An angle-dependent inverse-square term in two dimensions

(a) In polar coordinates in two dimensions, let K = −∇² − 4/r + V(θ)/r² with V = 3 + (1/20) cos 2θ + cos 4θ (ħ²/2m = 1). Decide whether K is bounded below, and if so enclose its lowest energy E₀.
(b) As in (a), with V = 3 + (1/5) cos 2θ + cos 4θ.
(c) As in (a), with V = 3 + (1/2) cos 2θ + cos 4θ.

Bounds are rounded outwards (lower ones down, upper ones up). Gaps and percentages come from the rounded numbers as printed.

(a) Let Λ be the lowest level of the angular operator H = −d²/dθ² + V. The radial problem has Λ/r², so by Hardy's inequality K is bounded below if Λ > 0, and not if Λ < 0. The ground state of H has no node, so work among states even in θ. With c = cos θ ∈ [−1, 1], V = 8c⁴ − 79c²/10 + 79/20.

For real W(θ), integrating ‖ψ′ + Wψ‖² by parts gives H = A†A + U, with A = d/dθ + W and U = V + W′ − W². As A†A ≥ 0, Λ ≥ inf U, and a number lies under U if the difference can be written with no negative term. With W = (bc³ + ac) sin θ, U = b²c⁸ + (2ab − b²)c⁶ + (a² − 2ab + 4b + 8)c⁴ + (−a² + 2a − 3b − 79/10)c² + 79/20 − a, and inf U is largest near a = 0.946 and b = −1.97. For W = (14c/15 − 29c³/15) sin θ,
  W′ = −116c⁴/15 + 23c²/3 − 14/15 and W² = −841c⁸/225 + 551c⁶/75 − 112c⁴/25 + 196c²/225
  U = 841c⁸/225 − 551c⁶/75 + 356c⁴/75 − 497c²/450 + 181/60
  U − 293/100 = (841/225)(c⁴ − 57c²/58 + 3/20)² + (11/18900)(c² − 21/10)² + 697c⁴/47250 ≥ 0
so Λ ≥ 293/100 = 2.93.

Take ψ = 1 + c²/2 − c⁴/2, so that ψ′ = (2c³ − c) sin θ. Averaging over the normalized measure, ⟨cⁿ⁺²⟩/⟨cⁿ⟩ = (n + 1)/(n + 2) and odd moments vanish, so ⟨c²⟩ = 1/2, ⟨c⁴⟩ = 3/8, ⟨c⁶⟩ = 5/16, ⟨c⁸⟩ = 35/128, ⟨c¹⁰⟩ = 63/256 and ⟨c¹²⟩ = 231/1024. Then
  norm = ⟨c⁸/4 − c⁶/2 − 3c⁴/4 + c² + 1⟩ = 35/512 − 5/32 − 9/32 + 1/2 + 1 = 579/512
  kinetic = ⟨−4c⁸ + 8c⁶ − 5c⁴ + c²⟩ = −35/32 + 5/2 − 15/8 + 1/2 = 1/32
  potential = ⟨2c¹² − 239c¹⁰/40 − 17c⁸/16 + 239c⁶/20 − 229c⁴/80 − 79c²/20 + 79/20⟩ = 231/512 − 15057/10240 − 595/2048 + 239/64 − 687/640 − 79/40 + 79/20 = 1703/512
and Λ ≤ (1/32 + 1703/512)/(579/512) = 573/193 < 2.96892.

So K is bounded below. Its Friedrichs extension has E₀ = −16/(1 + 2√Λ)², which increases with Λ: E₀ ≥ −16/(1 + 2√(293/100))² > −0.81771 and E₀ ≤ −16/(1 + 2√(573/193))² < −0.80939.

So −0.81771 ≤ E₀ ≤ −0.80939, a gap of 1.0% of the binding energy. Numerically (uncertified) E₀ ≈ −0.809472. On the same scale the lower bound misses it by 1.0%, and the upper by 0.010%.

(b) With c = cos θ ∈ [−1, 1], V = 8c⁴ − 38c²/5 + 19/5.

With W = (bc³ + ac) sin θ, U = b²c⁸ + (2ab − b²)c⁶ + (a² − 2ab + 4b + 8)c⁴ + (−a² + 2a − 3b − 38/5)c² + 19/5 − a, and inf U is largest near a = 0.827 and b = −1.97. For W = (33c/40 − 79c³/40) sin θ,
  W′ = −79c⁴/10 + 303c²/40 − 33/40 and W² = −6241c⁸/1600 + 2291c⁶/320 − 6303c⁴/1600 + 1089c²/1600
  U = 6241c⁸/1600 − 2291c⁶/320 + 6463c⁴/1600 − 1129c²/1600 + 119/40
  U − 117/40 = (c² − 4/5)²[(6241/1600)(c² − 93/790)² + 3123/160000] + (91/31250 − 29c²/200000) ≥ 0
so Λ ≥ 117/40 = 2.925.

Take ψ = 1 + 3c²/8 − c⁴/2, so that ψ′ = (2c³ − 3c/4) sin θ. Averaging over the normalized measure, ⟨cⁿ⁺²⟩/⟨cⁿ⟩ = (n + 1)/(n + 2) and odd moments vanish, so ⟨c²⟩ = 1/2, ⟨c⁴⟩ = 3/8, ⟨c⁶⟩ = 5/16, ⟨c⁸⟩ = 35/128, ⟨c¹⁰⟩ = 63/256 and ⟨c¹²⟩ = 231/1024. Then
  norm = ⟨c⁸/4 − 3c⁶/8 − 55c⁴/64 + 3c²/4 + 1⟩ = 35/512 − 15/128 − 165/512 + 3/8 + 1 = 257/256
  kinetic = ⟨−4c⁸ + 7c⁶ − 57c⁴/16 + 9c²/16⟩ = −35/32 + 35/16 − 171/128 + 9/32 = 5/128
  potential = ⟨2c¹² − 49c¹⁰/10 − 123c⁸/40 + 1777c⁶/160 − 309c⁴/320 − 19c²/4 + 19/5⟩ = 231/512 − 3087/2560 − 861/1024 + 1777/512 − 927/2560 − 19/8 + 19/5 = 15043/5120
and Λ ≤ (5/128 + 15043/5120)/(257/256) = 15243/5140 < 2.9656.

So K is bounded below. Its Friedrichs extension has E₀ = −16/(1 + 2√Λ)², which increases with Λ: E₀ ≥ −16/(1 + 2√(117/40))² > −0.8188 and E₀ ≤ −16/(1 + 2√(15243/5140))² < −0.8101.

So −0.8188 ≤ E₀ ≤ −0.8101, a gap of 1.1% of the binding energy. Numerically (uncertified) E₀ ≈ −0.81029. On the same scale the lower bound misses it by 1.1%, and the upper by 0.023%.

(c) With c = cos θ ∈ [−1, 1], V = 8c⁴ − 7c² + 7/2.

With W = (bc³ + ac) sin θ, U = b²c⁸ + (2ab − b²)c⁶ + (a² − 2ab + 4b + 8)c⁴ + (−a² + 2a − 3b − 7)c² + 7/2 − a, and inf U is largest near a = 0.588 and b = −1.95. For W = (3c/5 − 2c³) sin θ,
  W′ = −8c⁴ + 36c²/5 − 3/5 and W² = −4c⁸ + 32c⁶/5 − 69c⁴/25 + 9c²/25
  U = 4c⁸ − 32c⁶/5 + 69c⁴/25 − 4c²/25 + 29/10
  U − 1159/400 = 4c⁸ − 32c⁶/5 + 69c⁴/25 − 4c²/25 + 1/400 = 4(c⁴ − 4c²/5 + 1/40)² ≥ 0
so Λ ≥ 1159/400 = 2.8975.

Take ψ = 1 + c²/5 − 2c⁴/5, so that ψ′ = (8c³/5 − 2c/5) sin θ. Averaging over the normalized measure, ⟨cⁿ⁺²⟩/⟨cⁿ⟩ = (n + 1)/(n + 2) and odd moments vanish, so ⟨c²⟩ = 1/2, ⟨c⁴⟩ = 3/8, ⟨c⁶⟩ = 5/16, ⟨c⁸⟩ = 35/128, ⟨c¹⁰⟩ = 63/256 and ⟨c¹²⟩ = 231/1024. Then
  norm = ⟨4c⁸/25 − 4c⁶/25 − 19c⁴/25 + 2c²/5 + 1⟩ = 7/160 − 1/20 − 57/200 + 1/5 + 1 = 727/800
  kinetic = ⟨−64c⁸/25 + 96c⁶/25 − 36c⁴/25 + 4c²/25⟩ = −7/10 + 6/5 − 27/50 + 2/25 = 1/25
  potential = ⟨32c¹²/25 − 12c¹⁰/5 − 22c⁸/5 + 199c⁶/25 + 127c⁴/50 − 28c²/5 + 7/2⟩ = 231/800 − 189/320 − 77/64 + 199/80 + 381/400 − 14/5 + 7/2 = 527/200
and Λ ≤ (1/25 + 527/200)/(727/800) = 2140/727 < 2.94361.

So K is bounded below. Its Friedrichs extension has E₀ = −16/(1 + 2√Λ)², which increases with Λ: E₀ ≥ −16/(1 + 2√(1159/400))² > −0.82480 and E₀ ≤ −16/(1 + 2√(2140/727))² < −0.81478.

So −0.82480 ≤ E₀ ≤ −0.81478, a gap of 1.2% of the binding energy. Numerically (uncertified) E₀ ≈ −0.814906. On the same scale the lower bound misses it by 1.2%, and the upper by 0.015%.